The 0–0 Franck–Condon factor for ¹²¹Sb¹⁹F → ¹²¹Sb¹⁹F⁺

In the photoionization of ¹²¹Sb¹⁹F, each electronic state has a vibrational Hamiltonian H = −B d²/dρ² + V on ρ = r/rₑ > 0, where r is the bond length and z = 1 − 1/ρ. In cm⁻¹, for the reduced mass 16.418 u, without rotation or electron spin:

¹²¹Sb¹⁹F (³Σ⁻): rₑ = 1.937 Å, B = 0.2737, V = 324300z² − 421000z³ − 139000z⁴ − 665000z⁵ + 12000000z⁶, fitted to B3LYP/def2-TZVPP energies from 1.73 to 2.27 Å.
¹²¹Sb¹⁹F⁺ (²Π): rₑ = 1.862 Å, B = 0.2962, V = 422100z² − 515000z³ − 184000z⁴ − 729000z⁵ + 15000000z⁶, fitted to B3LYP/def2-TZVPP energies from 1.67 to 2.16 Å.

Outside those ranges each V is only made to keep a single well. These rounded numbers define the problem. Use energy bounds to enclose q, the squared overlap in r of the two exact ground states. All claims are about this model, not about experiment.

Bounds, including any figure marked "at least", are rounded outwards (lower ones down, upper ones up), with Eckart's ε − L and α rounded up, and β − L down. Percentages, ratios and ⟨V⟩ (as ε less the kinetic energy) come from the printed numbers, but ε − L for several functions does not.

If a trial state has energy ε, and L ≤ E₀ and ε < β ≤ E₁, then Eckart's inequality limits its angle α from the ground state: sin²α ≤ (ε − L)/(β − L), in radians. A better L is Temple's, ε − σ²/(β − ε), where σ² is the energy variance. Kratzer's potential D(z − η)² supplies a first L, and β, through its levels D(1 − η)²(1 − g/n²), with g = D/B and n = v + ½ + √(g + ¼).

For ¹²¹Sb¹⁹F, V ≥ 246200(z − 0.0003)² − 0.1 (g = 899530) gives L = 259.1, and V ≥ 247000(z − 0.0008)² − 1 gives β = 776. The state ρ^1087 exp(−1085ρ) has kinetic energy 0.2737·1085²/2173 = 148.277 and ⟨V⟩ ≈ 149.005, so ε ≤ 297.282. Then sin²α ≤ 38.2/516.9, and α ≤ 0.276. Its energy variance is 105.5, so Temple's bound is L = 297.061, which gives sin²α ≤ 0.221/478.9 and α ≤ 0.0215. On a grid, uncertified, α = 0.0058.

For ¹²¹Sb¹⁹F⁺, V ≥ 327700(z − 0.00025)² − 0.1 (g = 1106300) gives L = 311.1, and V ≥ 329000(z − 0.0007)² − 1 gives β = 932.2. The state ρ^1191.9 exp(−1190ρ) has kinetic energy 0.2962·1190²/2382.8 = 176.032 and ⟨V⟩ ≈ 176.900, so ε ≤ 352.932. Then sin²α ≤ 41.9/621.1, and α ≤ 0.263. Its energy variance is 119.7, so Temple's bound is L = 352.725, which gives sin²α ≤ 0.207/579.4 and α ≤ 0.0190. On a grid, uncertified, α = 0.0052.

In r the trial states decay as exp(−560.14455r) and exp(−639.09774r), and peak at 1.9406 and 1.8650 Å. With I(n, k) = Γ(n)/kⁿ their overlap is

I(2279.9, 1199.24229)/√(I(2175, 1120.2891)·I(2384.8, 1278.19548)) ≈ 0.63753 ≈ cos 0.87951.

Angles between states obey the triangle inequality, so with Temple's bounds the exact states are 0.87951 ± 0.0405 apart, and 0.367 ≤ q ≤ 0.447. The table's later rows mix in neighbouring powers of ρ, equally on both sides, and θ is the angle between the two trial states.

functions | L from | ε − L of ¹²¹Sb¹⁹F | α of ¹²¹Sb¹⁹F | ε − L of ¹²¹Sb¹⁹F⁺ | α of ¹²¹Sb¹⁹F⁺ | θ | q | width/0.407548 | time
1 | Kratzer | 38.2 | 0.276 | 41.9 | 0.263 | 0.8795 | [0.02, 0.89] | 213% | –
1 | Temple | 0.221 | 0.0215 | 0.207 | 0.0190 | 0.87951 | [0.367, 0.447] | 20% | 5 ms
3 | Temple | 0.220 | 0.0215 | 0.205 | 0.0189 | 0.87913 | [0.367, 0.447] | 20% | 10 ms
5 | Temple | 0.000113 | 0.000486 | 8.39×10⁻⁵ | 0.000381 | 0.8784065 | [0.4066, 0.4084] | 0.44% | 10 ms
7 | Temple | 1.48×10⁻⁶ | 5.57×10⁻⁵ | 1.04×10⁻⁶ | 4.24×10⁻⁵ | 0.87840262 | [0.40743, 0.40763] | 0.049% | 20 ms
9 | Temple | 4.76×10⁻⁸ | 9.98×10⁻⁶ | 2.76×10⁻⁸ | 6.91×10⁻⁶ | 0.87840242 | [0.407514, 0.407548] | 0.0083% | 30 ms

Three functions gain almost nothing over one. From 1 to 9 functions the sum of Temple's two gaps shrinks 5700000-fold, but that of the angles, which go as their square roots, only 2400-fold. In the last row ¹²¹Sb¹⁹F contributes 59% of the total. Harmonic states exp(−a(r − rₑ)²/2), with a₁ = 290.119 and a₂ = 344.315 Å⁻² and centres 0.075 Å apart, would give q = [2√(a₁a₂)/(a₁ + a₂)]·exp(−0.075²a₁a₂/(a₁ + a₂)) ≈ 0.41093, too high by at least 0.0033. In the Franck–Condon approximation, at least 59.2% of the transitions leave ¹²¹Sb¹⁹F⁺ vibrationally excited. The nine functions put the zero-point energies in [297.22273, 297.22274] and [352.87581, 352.87582], so it changes by an amount in [55.65307, 55.65309] cm⁻¹.

Gaps and ratios use the printed bounds unless stated. Intermediate decimals and uncertified values are each rounded from full precision.